Bosons with frustrated hopping on the lattice of corner-sharing octahedra at filling 1/2

Each site of the infinite lattice of corner-sharing octahedra (the anion sites of a cubic perovskite) holds any number of bosons, n = b†b. A site has 8 neighbours.
H = Σ_⟨ij⟩ K_ij + Σ u_i, with K_ij = b_i†b_j + h.c. and u = 10n(n − 1).
Bound e, the lowest energy per site at mean density ⟨n⟩ = 1/2.

Bounds and percentage ranges are rounded outwards (lower ends down, upper ends up). Gaps and other percentages come from the printed numbers.

Anderson's bound writes H as a sum of overlapping cluster Hamiltonians h, each at least its lowest level. A chemical potential handles the density: replacing u by v = u + n shifts e by 0.5. Each h conserves N = Σ n, so small N can be diagonalized (levels at or near the minimum are rounded down, to certified floors). For the tail of large N, h is bounded by a sum of one-site floors, since ±K_ij ≤ n_i + n_j.
A bond has h = K₁₂ + (1/8)(v₁ + v₂). On |0, 2⟩, |1, 1⟩, |2, 0⟩ it is [11/4, √2, 0; √2, 1/4, √2; 0, √2, 11/4]. For N = 0…2 the lowest levels are 0, −0.8751, −0.858. For whole n the floor is 1.25n² − 2.125n ≥ 2n − 3.25 on each end, so h ≥ 2N − 6.5, which is at least −0.5 from N = 3 on. So e ≥ −0.5 + 4 × (−0.8751) ≥ −4.001.

Trial states bound e from above. The best Gutzwiller product of one-site states that was found has probabilities P(0), P(1), … ≈ 0.510, 0.480, 0.010, <0.001, … with |⟨b⟩| = 0.59; its phases are optimized over a 3-site cell. From its unrounded amplitudes, on-site energy 0.202 and hopping −1.41 give e ≤ −1.208. Products of clusters of 2 sites, holding 1/8 of the bonds, give −1.215. Those of 3 sites, holding 1/4 of the bonds, give −1.221. Those of 4 sites, holding 5/16 of the bonds, give −1.225.

In the table, a cluster's bonds first have equal weights within a class, each with its share of its ends. Then each u, n and bond gets its own weight. The chemical potential is optimized for every entry. Sectors up to the listed N are certified one by one. Gaps from the reweighted bounds to −1.225 are relative to T = 1.42, the size of the hopping energy in the cluster product.
clusters | sites | N ≤ | states in the largest sector | e ≥ (equal) | e ≥ (reweighted) | gap | seconds
bonds | 2 | 24 | 25 | −4.001 | −4.001 | 195% | 0.1
pairs of adjacent bonds | 3 | 5 | 21 | −3.372 | −3.371 | 151% | 0.09
triangles | 3 | 5 | 21 | −1.545 | −1.545 | 23% | 0.04
two triangles on one bond | 4 | 6 | 84 | −2.095 | −1.538 | 22% | 0.2

Once averaged over the lattice's symmetries, a state has the same ⟨n⟩, ⟨u⟩ and ⟨K⟩ throughout each class, and reweighting exploits that. The optimum of the equally weighted two triangles on one bond has these uncertified averages:
part | averages | its best share of the class's u or K
α: 2 sites of degree 3 | ⟨n⟩ = 0.46, ⟨u⟩ = 0.03 | 0.70
β: 2 sites of degree 2 | ⟨n⟩ = 0.55, ⟨u⟩ = 0.35 | 0.30
1 bond α–α | ⟨K⟩ = 0.54 | 0.33
4 bonds α–β | ⟨K⟩ = −0.84 | 0.67
After reweighting, ⟨u⟩ = 0.15 on sites and ⟨K⟩ = −0.42 on bonds. Leaving the weights of n, of u or of the bonds unoptimized gives −1.541, −1.542 or −2.024. With all weights free, also making equivalent sites agree on every P(n) up to n = 4 adds nothing visible. At the reweighted optimum (−1.538) the 4-site cluster has N = 2, and P(n) ≈ 0.507, 0.485, 0.008, <0.001, … on a site of degree 3, against 0.510, 0.480, 0.010, <0.001, … in the cluster product. Thus −1.538 ≤ e ≤ −1.225, and the Gutzwiller bound is too high by 1.1% to 24% of T.

With the hopping scaled by s, using reweighted two triangles on one bond:
s | e ≥ | Gutzwiller e ≤ | its largest |⟨b⟩|
1/4 | −0.349 | −0.262 | 0.53
1/2 | −0.725 | −0.551 | 0.55
3/4 | −1.123 | −0.867 | 0.57
5/4 | −1.966 | −1.571 | 0.61
3/2 | −2.406 | −1.954 | 0.63
2 | −3.309 | −2.766 | 0.65
As e is concave in s, the true hopping energy at s = 1 is at least (−3.309 + 1.225)/1 = −2.084 and at most (−1.225 + 0.349)/0.75 = −1.168.